Moment hierarchy for the mixed-spin (5/2, 1/2) Heisenberg model on a modulated square lattice, J = (0.8, 0.6, 1, 1)

Spins 5/2 (A sites) and 1/2 (B sites) sit on an infinite square lattice with a periodic pattern of couplings. Its 2D cell has four sites (A1, A2, B1, B2), and B2(−1,0) is B2 shifted by (−1,0) cells. Each cell's eight bonds form four symmetry classes:
class 1, J₁ = 0.8: A1–A2 (making dimers)
class 2, J₂ = 0.6: B1–B2, B1–B2(−1,0) (making chains)
class 3, J₃ = 1: A1–A2(−1,0) (making dimers)
class 4, J₄ = 1: A1–B1, A1–B2(−1,−1), A2–B1(0,−1), A2–B2 (making chains)
H = Σ J Sᵢ·Sⱼ counts each bond once, with ħ = 1. Bound the ground-state energy per site, e.

Bounds and proved ranges are rounded outwards (lower ends down, upper ends up). Gaps and percentages come from the printed numbers.

Let c₁, c₂, c₃, c₄ be the means of ⟨S·S⟩ over each class. Then e = 0.2 c₁ + 0.3 c₂ + 0.25 c₃ + c₄. Squares give a first bound. Their four-spin terms cancel by S×S = iS, and an unbonded pair is given its extreme S·S.
Let S be A1's spin, and L₁ the spin of A2, L₃ the spin of A2(−1,0) and L₄ the sum over B1, B2(−1,−1). For U = −6.3 S − 2L₁ − 2.5 L₃ − 2.4 L₄ + iS×(0.8 L₁ + L₃ + L₄) and V = 15.9 + S·(0.8 L₁ + L₃ + L₄),
  0 ≤ U†·U + V² = 600.0975 + 56.88 S·L₁ + 69.9 S·L₃ + 68.84 S·L₄ + 9.6 L₁² + 24L₁·L₃ + 23.6 L₁·L₄ + 15L₃² + 29.5 L₃·L₄ + 14.51 L₄².
On average S·L₁ = c₁, S·L₃ = c₃, S·L₄ = 2c₄, L₁² = 8.75, L₁·L₃ ≤ 6.25, L₁·L₄ ≤ 2.5, L₃² = 8.75, L₃·L₄ ≤ 2.5 and L₄² ≤ 2, so 56.88 c₁ + 69.9 c₃ + 137.68 c₄ ≥ −1127.1175.
Let S be B1's spin, and L₂ the sum over B2, B2(−1,0) and L₄ the sum over A1, A2(0,1). For U = −6.5 S − 0.3 L₂ − 0.5 L₄ + iS×(0.6 L₂ + L₄) and V = 3.3 + S·(0.6 L₂ + L₄),
  0 ≤ U†·U + V² = 42.5775 + 14.94 S·L₂ + 24.1 S·L₄ + 0.36 L₂² + 1.2 L₂·L₄ + L₄².
On average S·L₂ = 2c₂, S·L₄ = 2c₄, L₂² ≤ 2, L₂·L₄ ≤ 5 and L₄² ≤ 30, so 29.88 c₂ + 48.2 c₄ ≥ −79.2975.
Multiplying by 0.003516 and 0.01004 and adding gives e ≥ −4.7591 + R, with the remainder R = 0.00001 c₁ + 0.000005 c₂ + 0.00424 c₃ + 0.03199 c₄ (rounded away from zero). Since c₁ ≥ −35/4, c₂ ≥ −3/4, c₃ ≥ −35/4 and c₄ ≥ −7/4, R ≥ −0.09318. So e ≥ −4.8523.

Any state bounds e from above. These repeat a unit along the given cell vectors, perhaps with commuting or disjoint gates on top, so that interval arithmetic can evaluate them on the infinite lattice.
optimized unit | repeated by | e ≤
eight unentangled spins | (1,2) (1,0) | −4.1375 + 10⁻⁶
eight spins with 16 commuting gates exp(−iθSᶻSᶻ), one a bond, in local axes | (1,2) (1,0) | −4.5018
two 8-site clusters | (2,0) (0,2) | −4.4383
two 8-site clusters joined by two 4-site and two 2-site gates | (2,0) (0,2) | −4.5059

The matrix ⟨P†Q⟩ over any list of operators is positive semidefinite in every state. A ground state averaged over symmetries keeps its energy, so entries can be equated under translations and 4 point operations, and many vanish or coincide by spin symmetries and time reversal. Optimizing over the remaining entries, or moments, is a semidefinite program, whose dual certificate is verified in interval arithmetic. Lists are centred on A1 and B1, with 1 included, and reach is the sum of an operator's sites' distances from the centre, in bonds. For example, with A1, A2, A2(−1,0) as sites 0 to 2, the matrix's real part, summed over components, includes
P \ Q | S₀ | S₁ | S₂ | iS₀×S₁ | iS₀×S₂
S₀ | 35/4 | c₁ | c₃ | −c₁ | −c₃
S₁ | c₁ | 35/4 | ⟨S₁·S₂⟩ | c₁ | 0
S₂ | c₃ | ⟨S₁·S₂⟩ | 35/4 | 0 | c₃
iS₀×S₁ | −c₁ | c₁ | 0 | 1225/16 − c₁ − ⟨(S₀·S₁)²⟩ | (35/4)⟨S₁·S₂⟩ − Re⟨(S₀·S₁)(S₀·S₂)⟩
iS₀×S₂ | −c₃ | 0 | c₃ | (35/4)⟨S₁·S₂⟩ − Re⟨(S₀·S₁)(S₀·S₂)⟩ | 1225/16 − c₃ − ⟨(S₀·S₂)²⟩

rung | operators added (how many at each centre) | moments | e ≥ | relative gap to −4.5059 | uncertified c₁, c₂, c₃, c₄ | seconds
1 | Sᵢ to reach 1 (5+5) | 10 | −6.7243 | 49% | −8.75, −0.75, −8.75, −2.56 | <0.1
2 | Sᵢ to reach 4 (41+41) | 100 | −6.7243 | 49% | −8.75, −0.75, −8.75, −2.56 | <0.1
3 | Sᵢ·Sⱼ on bonds to reach 3 (16+16) | 157 | −5.6270 | 25% | −8.75, −0.28, −8.75, −1.60 | <0.1
4 | Sᵢ×Sⱼ on bonds to reach 5 (36+36) | 427 | −4.6821 | 3.9% | −6.90, −0.26, −7.24, −1.41 | 0.2
5 | rank-2 SᵢSⱼ on bonds to reach 3 (16+16) | 427 | −4.6821 | 3.9% | −6.90, −0.26, −7.24, −1.41 | 0.2
6 | products of spins two steps apart to reach 2 (42+42) | 976 | −4.6629 | 3.5% | −6.88, −0.26, −7.20, −1.41 | 0.8
7 | three-spin products to reach 2 (24+24) | 1344 | −4.6554 | 3.3% | −6.86, −0.26, −7.20, −1.41 | 2
8 | Sᵢ to reach 6 (85+85); Sᵢ·Sⱼ on bonds to reach 5 (36+36); Sᵢ×Sⱼ on bonds to reach 9 (100+100); rank-2 SᵢSⱼ on bonds to reach 5 (36+36); three-spin products to reach 3 (72+72) | 4328 | −4.6321 | 2.8% | −6.82, −0.26, −7.17, −1.40 | 32
Rank 2 is the symmetric traceless part of the tensor product, and pairs two steps apart get all three products. Three-spin products live on connected triples, as Sᵢ(Sⱼ·Sₖ) and Sᵢ·(Sⱼ×Sₖ). The levels of a two-arm star require 2c₄ ≥ −3, but rungs 1, 2 and 3 have −5.12, −5.12 and −3.20. Rung 4 has −2.82.

Starting from rung 7's −4.6554, each group of operators is either dropped or extended by one shell, and the extensions' gains were used to choose rung 8:
operators | e ≥ if dropped | next reach (how many) | moments | e ≥ if extended
Sᵢ | −4.7300 | 5 (61+61) | 1758 | −4.6474
Sᵢ·Sⱼ on bonds | −4.6619 | 5 (36+36) | 1545 | −4.6546
Sᵢ×Sⱼ on bonds | −4.6993 | 7 (64+64) | 1880 | −4.6445
rank-2 SᵢSⱼ on bonds | −4.6554 | 5 (36+36) | 1545 | −4.6554
products of spins two steps apart | −4.6641 | 4 (138+138) | 2446 | −4.6531
three-spin products | −4.6629 | 3 (72+72) | 1889 | −4.6499
Dropping Sᵢ costs most, 0.0746 or 50% of that rung's gap. Of the extensions that were run, that of Sᵢ×Sⱼ on bonds gains most, 0.0109 or 7.3% of that rung's gap. Adding Sᵢ·Sⱼ on bonds gained 1.0973 at first, but only 0.0065 of that is lost by dropping them now.

Rung 8 raises the −4.8523 worked out above to −4.6321, with a separate certificate that isn't printed. So −4.6321 ≤ e ≤ −4.5059, which is 0.3684 to 0.4946 below the unentangled state's −4.1375. Quantum Monte Carlo on 896 sites at temperature 1/20 gives an uncertified −4.6035 ± 0.0007, 23% of the way from the lower bound to the upper. Minimizing and maximizing a mean under rung 7 and e ≤ −4.5059 bounds it too.
symmetry-averaged mean | rung 8, uncertified | best trial state | proved range
c₁ | −6.824 | −6.819 | −7.753 to −5.356
c₂ | −0.260 | −0.268 | −0.390 to −0.077
c₃ | −7.173 | −7.138 | not run
c₄ | −1.396 | −1.277 | −1.488 to −1.140
S·S on A1–B2 (2 steps) | 1.149 | not run | 0.838 to 1.245
S·S on A1–B2(−1,0) (2 steps) | 1.166 | not run | 0.887 to 1.246
S·S on A1–A1(0,1) (3 steps) | −5.285 | not run | −6.494 to −1.976
S·S on A1–B1(1,0) (3 steps) | −1.104 | not run | not run
S·S on A1–A2(0,−1) (4 steps) | 5.196 | not run | not run

At other values of J₂, rung 7 and a state with commuting gates, its repeating unit and angles chosen afresh for each row, give these bounds, beside the rung's uncertified means:
J₂ | e ≥ | e ≤ | relative gap | c₁ | c₂ | c₃ | c₄ | S·S on A1–B2
0 | −4.5811 | −4.4297 | 3.4% | −6.84 | −0.23 | −7.18 | −1.42 | 1.15
0.2 | −4.6049 | −4.4528 | 3.4% | −6.84 | −0.24 | −7.19 | −1.41 | 1.15
0.4 | −4.6297 | −4.4769 | 3.4% | −6.85 | −0.25 | −7.20 | −1.41 | 1.16
0.8 | −4.6820 | −4.5276 | 3.4% | −6.86 | −0.27 | −7.21 | −1.40 | 1.16
1 | −4.7094 | −4.5542 | 3.4% | −6.87 | −0.28 | −7.21 | −1.39 | 1.16
1.4 | −4.7664 | −4.6096 | 3.4% | −6.88 | −0.29 | −7.22 | −1.38 | 1.16